Casimir bounds for spins 2 on a decagonal bipyramid

All 12 sites have spin s = 2. H = Σ J Sᵢ·Sⱼ over 30 bonds:
J = 2 on 1–2, 1–10, 2–3, 3–4, 4–5, 5–6, 6–7, 7–8, 8–9, 9–10
J = 1 on 1–11, 1–12, 2–11, 2–12, 3–11, 3–12, 4–11, 4–12, 5–11, 5–12, 6–11, 6–12, 7–11, 7–12, 8–11, 8–12, 9–11, 9–12, 10–11, 10–12
Bound E₀, the lowest of its 2.4×10⁸ energies, by splitting H into solvable pieces.

Bounds are rounded outwards (lower ones down, upper ones up). Gaps, the slack and its shares come from the printed numbers.

If H is a sum of pieces, E₀ is at least the sum of their lowest eigenvalues. S(A) sums the spins on the sites A, so S(A)² = Σ s(s+1) + 2Σ Sᵢ·Sⱼ. Two such spins of sizes a and b, coupled to c (written a ⊗ b → c), have S(A)·S(B) = [c(c+1) − a(a+1) − b(b+1)]/2. Images are under the 40 symmetries generated by (2 10)(3 9)(4 8)(5 7), (11 12) and (1 2 3 4 5 6 7 8 9 10).

Minimizing each bond, E₀ ≥ −10×2×2×(2 + 1) − 20×2×(2 + 1) = −240. That would need S₁₁·S(1…10) = −10×6 = −60, below its minimum −42.

A star is a site with some of its neighbours. A linear program shares the couplings among stars:
  S₁·S(2,10,11,12) ≥ −2×(8 + 1) = −18 [10 images]
Pairs in several pieces get their full J: 2×1 = 2 on 1–2 (and pairs equivalent by symmetry). So E₀ ≥ −10×18 = −180. No weights do better: ⟨Sᵢ·Sⱼ⟩ = −5 on 1–2; −4 on 1–11 (and images) obeys all such inequalities at this energy. But it makes S(1,2,11)² = 18 + 2×(−5 − 2×4) = −8, below its minimum 0.

Adding triangles:
  0.5 S₁·S(2,10) ≥ −0.5×2×(4 + 1) = −5 [10 images]
  0.25 S(1,2,11)² ≥ 0 [20 images]
Pairs in several pieces get their full J: 4×0.5 = 2 on 1–2; 2×0.5 = 1 on 1–11 (and pairs equivalent by symmetry). Subtract the squares' s(s+1) terms, 15×6 = 90. So E₀ ≥ −10×5 − 90 = −140. Bicliques such as S(11,12)·S(1…10) gain nothing.

S(A)², S(B)² and S(A)·S(B) commute, so mixed pieces are solvable too, bonded or not:
  0.5 S₁·S(2,10,11) + 0.125 S(2,10,11)² is least at 2 ⊗ 4 → 2: 0.5×(−10) + 0.125×20 = −2.5 [20 images]
  −0.5 S₁·S₃ ≥ −0.5×2×2 = −2; likewise S₁·S₉, S₂·S₄, S₂·S₁₀, S₃·S₅, S₄·S₆, S₅·S₇, S₆·S₈, S₇·S₉ and S₈·S₁₀
Pairs in several pieces get their full J: 4×0.5 = 2 on 1–2; 2×0.25 − 0.5 = 0 on 1–3; 0.5 + 2×0.25 = 1 on 1–11 (and pairs equivalent by symmetry). Subtract the squares' s(s+1) terms, 7.5×6 = 45. So E₀ ≥ −20×2.5 − 10×2 − 45 = −115.

Any state's mean energy bounds E₀ from above. A collinear state with 2, 4, 6, 8, 10 down frustrates 1–11, 1–12, 3–11, 3–12, 5–11, 5–12, 7–11, 7–12, 9–11, 9–12 and gives −10×8 − 10×4 + 10×4 = −80. In a coupled state Sᵢ acts as gᵢS(A) (projection theorem), with g = 1 at first. Joining A to B adds the energy K times the product S(A)·S(B), where K = Σ J gᵢgⱼ over the bonds between them:
  Align S(1,3,5,7,9) to 10: g = 1/5.
  Align S(2,4,6,8,10) to 10: g = 1/5.
  Align S(11,12) to 4: g = 1/2.
  S(2,4,6,8,10) with S(11,12), 10 ⊗ 4 → 10: product (110 − 110 − 20)/2 = −10, K = 10×1×(1/5)×(1/2) = 1, energy −10; g scales by (110 − 10)/110 = 10/11 and 1/11.
  S(1,3,5,7,9) with S(2,4,6,8,10,11,12), 10 ⊗ 10 → 0: product (0 − 110 − 110)/2 = −110, K = 10×2×(2/11)×(1/5) + 10×1×(1/22)×(1/5) = 9/11, energy −90.
So E₀ ≤ −10 − 90 = −100, with S = 0.

method | certified E₀ | relative gap to −106.92
30 bonds | ≥ −240.00 | 124%
+ 2136 stars | ≥ −180.00 | 68%
+ 20 triangles | ≥ −140.00 | 31%
+ 1043 bicliques | ≥ −140.00 | 31%
30 pieces as above | ≥ −115.00 | 7.6%
SDP, ⟨O†O⟩ ≥ 0 for O linear in the spins (7 moments, <0.1 s) | ≥ −135.01 | 26%
SDP, O quadratic (122 moments, 0.2 s) | ≥ −107.91 | 0.93%
collinear | ≤ −80.00 | 25%
coupled | ≤ −100.00 | 6.5%
matrix-product state (80 multiplets kept, S = 0, 2 s) | ≤ −106.92 | 0

Uncertified ⟨Sᵢ·Sⱼ⟩, averaged over images, in the matrix-product state (coupled state in brackets): −4.35 (−4.00) on 1–2, −1.00 (−1.00) on 1–11. The last split's slack, −106.92 + 115 = 8.08, divides among its pieces by how far their means in that state (from unrounded correlations) exceed their minima:
piece | mean | minimum | share with images
0.5 S₁·S(2,10,11) + 0.125 S(2,10,11)² | −2.188 | −2.5 | 77%
−0.5 S₁·S₃ | −1.816 | −2 | 23%